Building a superpotential for a sum of two powers, one function at a time

In the continuum in three dimensions, H = −∇² + V(r) (ħ = 1, mass ½), with V(r) = r^(3/2) − 15/r. Bound the lowest level E with ℓ = 0 and with ℓ = 1 by factorizing H. Errors are relative to the kinetic energy.

Bounds are rounded outwards (lower ones down, upper ones up). Errors come from the printed numbers, unless stated otherwise; those marked "under" are worst cases, rounded up.

For ℓ = 0 and any φ(r), let A = d/dr − 1/r + φ. On reduced radial functions H = A†A + L, where L = V + φ′ + 2φ/r − φ², so E ≥ inf L (Barta), as A†A ≥ 0. If the solution of Au = 0 has a finite norm and energy, it gives the upper bound ⟨L⟩. Maximizing inf L is a convex problem. Of 33 candidate terms, each step adds the one that does best and can be rounded and proved in interval arithmetic, with near ties going to the shorter formula. A few of the others, picked by rank, are compared with it, using unrounded and uncertified optima. The tables give each step's bounds, L at a few radii, and the time to round and prove the lower bound. Errors are measured from the middle of the node count's interval.

1. Alone, a constant leaves an error of 0.092%. Using 1/(0.5 + r) instead would make it 240 times as large, and using e^(−2r) instead would make it 290 times as large. With φ = 7.505, L = 0.01/r − 56.325025 + r^(3/2) ≥ −56.202, tightest at r ≈ 0.13. Here u = r exp(−7.505r).
2. Adding √(0.5 + r) removes 71% of the error. That gain would be 94% as large with r/√(0.25 + r²), 78% with 1/(0.5 + r) and under 1% with 1/r. With φ = 7.45 + 0.0708√(0.5 + r), L = −0.1/r − 55.50500632 − 0.00501264r + r^(3/2) + 0.1416√(0.5 + r)/r − 1.05492√(0.5 + r) + 0.0354/√(0.5 + r) ≥ −56.165, tightest at r ≈ 0.22. Here u = r exp(−7.45r − 0.0472(0.5 + r)^(3/2)).
3. Adding e^(−2r) removes 97% of the error. That gain would be 98% as large with r e^(−2r), 72% with r e^(−25r²) and 39% with 1/r. With φ = 7.231 + 0.27051√(0.5 + r) + 0.077721e^(−2r), L = −0.538/r − 52.32394883005 − 0.0731756601r + r^(3/2) + 0.54102√(0.5 + r)/r − 3.91211562√(0.5 + r) + 0.135255/√(0.5 + r) − 0.04204861542√(0.5 + r)e^(−2r) + 0.155442e^(−2r)/r − 1.279443102e^(−2r) − 0.006040553841e^(−4r) ≥ −56.15046, tightest at r ≈ 0.14 and 0.47.

A validated node count gives −56.1500423 < E < −56.1500422, with a kinetic energy near 56.4.
step | lower | error | upper | error | L(0.02) | L(0.089) | L(0.18) | L(0.31) | L(0.6) | time
1 | −56.202 | 0.092% | −56.149965 | 0.00014% | −55.822 | −56.186 | −56.193 | −56.120 | −55.844 | 6 ms
2 | −56.165 | 0.027% | −56.1500340 | 0.000015% | −56.108 | −56.145 | −56.163 | −56.156 | −56.035 | 30 ms
3 | −56.15046 | 0.00074% | −56.15004223 | under 2×10⁻⁷% | −56.14596 | −56.15002 | −56.15038 | −56.15007 | −56.14931 | 80 ms

Refitting without one term multiplies the final unrounded error by 22000 (a constant), 44 (√(0.5 + r)) and 34 (e^(−2r)).

For ℓ = 1, L = V + φ′ + 4φ/r − φ².

1. Alone, a constant leaves an error of 1.2%. Using 1/(2 + r) instead would make it 9.3 times as large, and using e^(−0.5r) instead would make it 11 times as large. With φ = 3.82, L = 0.28/r − 14.5924 + r^(3/2) ≥ −13.68, tightest at r ≈ 0.51. Here u = r² exp(−3.82r).
2. Adding √(2 + r) removes 75% of the error. That gain would be 97% as large with r/√(4 + r²). With φ = 3.1 + 0.46√(2 + r), L = −2.6/r − 10.0332 − 0.2116r + r^(3/2) + 1.84√(2 + r)/r − 2.852√(2 + r) + 0.23/√(2 + r) ≥ −13.541, tightest at r ≈ 0.62. Here u = r² exp(−3.1r − 23(2 + r)^(3/2)/75).
3. Adding r e^(−0.5r) removes 99% of the error. That gain would be 99% as large with e^(−r). With φ = 2.313 + 1.01612√(2 + r) − 0.2396r e^(−0.5r), L = −5.748/r − 7.4149687088 − 1.0324998544r + r^(3/2) + 4.06448√(2 + r)/r − 4.70057112√(2 + r) + 0.50806/√(2 + r) + 0.486924704r√(2 + r)e^(−0.5r) − 1.198e^(−0.5r) + 1.2281896r e^(−0.5r) − 0.05740816r²e^(−r) ≥ −13.49528, tightest at r ≈ 0.45.

A validated node count gives −13.4946729 < E < −13.4946728, with a kinetic energy near 14.9.
step | lower | error | upper | error | L(0.1) | L(0.36) | L(0.6) | L(0.93) | L(2) | time
1 | −13.68 | 1.2% | −13.4895 | 0.035% | −11.76 | −13.60 | −13.66 | −13.39 | −11.62 | 6 ms
2 | −13.541 | 0.31% | −13.49420 | 0.0032% | −13.333 | −13.495 | −13.540 | −13.490 | −12.677 | 30 ms
3 | −13.49528 | 0.0041% | −13.49467261 | under 2×10⁻⁶% | −13.4840 | −13.49500 | −13.49504 | −13.49505 | −13.4598 | 90 ms

These factorizations alone put the excitation energy between 42.6547 and 42.6558.